Ground-state bootstrap of two coupled Kerr oscillators with one-photon driving

Bosonic modes a and b have, with no cut-off on the number of quanta,
  H = a†²a² − a†a + 2b†²b² + 0.25(b† + b) − (a†b† + ab).
Bound its lowest eigenvalue E₀ on both sides.

Bounds, including derived ones, are rounded outwards (lower ones down, upper ones up). Widths and growth factors come from the printed numbers.

Means are taken in a ground state, averaged over complex conjugation, so they are real. The equations of motion are
  [a, H] = 2a†a² − a − b†
  [b, H] = 4b†b² − a† + 0.25
Stationarity, ⟨[O, H]⟩ = 0, gives
  O = a: 2⟨a†a²⟩ − ⟨a⟩ − ⟨b⟩ = 0
  O = b: 4⟨b†b²⟩ − ⟨a⟩ + 0.25 = 0
  O = a²: 4⟨a†a³⟩ − 2⟨b†a⟩ = 0
  O = a†b: −2⟨a†b†a²⟩ + 4⟨b†²ab⟩ − ⟨a²⟩ + ⟨b†a⟩ + ⟨b²⟩ + 0.25⟨a⟩ = 0
  O = ab: 2⟨a†a²b⟩ + 4⟨b†ab²⟩ − ⟨a†a⟩ − ⟨ab⟩ − ⟨b†b⟩ + 0.25⟨a⟩ − 1 = 0
No operator lowers the ground energy, so ⟨O†[H, O]⟩ ≥ 0:
  O = a: −2⟨a†²a²⟩ + ⟨a†a⟩ + ⟨ab⟩ ≥ 0
  O = a†: 2⟨a†²a²⟩ + 3⟨a†a⟩ − ⟨ab⟩ − 1 ≥ 0
  O = b: −4⟨b†²b²⟩ + ⟨ab⟩ − 0.25⟨b⟩ ≥ 0
  O = b†: 4⟨b†²b²⟩ − ⟨ab⟩ + 8⟨b†b⟩ + 0.25⟨b⟩ ≥ 0
  O = a†a: ⟨ab⟩ ≥ 0
  O = a†b: 2⟨a†²b†a²b⟩ − 4⟨a†b†²ab²⟩ + ⟨a†a²b⟩ + 3⟨a†b†ab⟩ − ⟨b†ab²⟩ − 4⟨b†²b²⟩ − 0.25⟨a†ab⟩ + 2⟨ab⟩ − ⟨b†b⟩ − 0.25⟨b⟩ ≥ 0

By themselves, squares O†O with O above degree 2 add nothing, since their leading terms can't cancel. They count in the rows that impose both ⟨O†O⟩ ≥ 0 and ⟨O†[H, O]⟩ ≥ 0. The table has the least and greatest ⟨H⟩ that the constraints allow, for all O up to a degree, from exactly checked semidefinite duals. The width between them is relative to 1.20, the best upper bound's gain over the best coherent state, whose energy is about −1.295.

constraints | free moments | lower | upper | width | seconds
squares only | 37 | −2.554 | none | — | 0.04
both, degree 2 | 51 | −2.554 | −1.071 | 1.2 | 0.1
both, degree 3 | 120 | −2.520 | −2.358 | 0.14 | 2
both, degree 4 | 228 | −2.49044736 | −2.49044735 | 8.3×10⁻⁹ | 31

A trial state with 30 oscillator states a mode gives E₀ ≤ −2.49044735. With constraints left out at degree 3, each bound's distance from the opposite end of the best interval, [−2.49044736, −2.49044735], grows by the factor in brackets:

restriction | lower | upper
O above degree 2 only annihilates | −2.549 (×2.0) | −1.424 (×8.1)
O above degree 2 has at most one creation operator | −2.539 (×1.6) | −1.799 (×5.2)
no O above degree 2 mixes modes | −2.546 (×1.9) | −1.499 (×7.5)
⟨O†[H, O]⟩ ≥ 0 only to degree 2, stationarity kept | −2.525 (×1.2) | −1.820 (×5.1)
⟨O†O⟩ only to degree 2 | −2.551 (×2.0) | −2.192 (×2.3)

With ⟨H⟩ at most the trial state's energy, the constraints bound other means, beside uncertified values.

mean of | certified at degree 3 | an optimum with squares only
a†a | [1.20, 1.33] | 1.29
b†b | [0.67, 0.78] | 0.73
a†²a² | [0.59, 0.79] | 0.66
a† + a | [−1.45, −1.05] | −1.12
a†² + a² | [0.21, 0.33] | 0.20
a†b + b†a | [0.28, 0.40] | 0.27
a†b† + ab | [1.924, 2.012] | 1.98
a†b†ab | [1.122, 1.218] | 1.18

The best coherent state, rounded to a = −0.9 and b = −0.7, gives E₀ ≤ −1.283. On the Fock states |0, 0⟩, |1, 0⟩, |1, 1⟩, |2, 1⟩, |2, 2⟩,
  H = [0, 0, −1, 0, 0; 0, −1, 0.25, −√2, 0; −1, 0.25, −1, 0, −2; 0, −√2, 0, 0, 0.25√2; 0, 0, −2, 0.25√2, 4],
and the vector (0.43, −0.74, 1, −0.5, 0.35) gives E₀ ≤ −2.30. The ratio ⟨a†²a²⟩/⟨a†a⟩² is in [0.33, 0.55], so the number distribution is narrower than Poisson's. The covariance of a†a and b†b is positive, in [0.08, 0.42].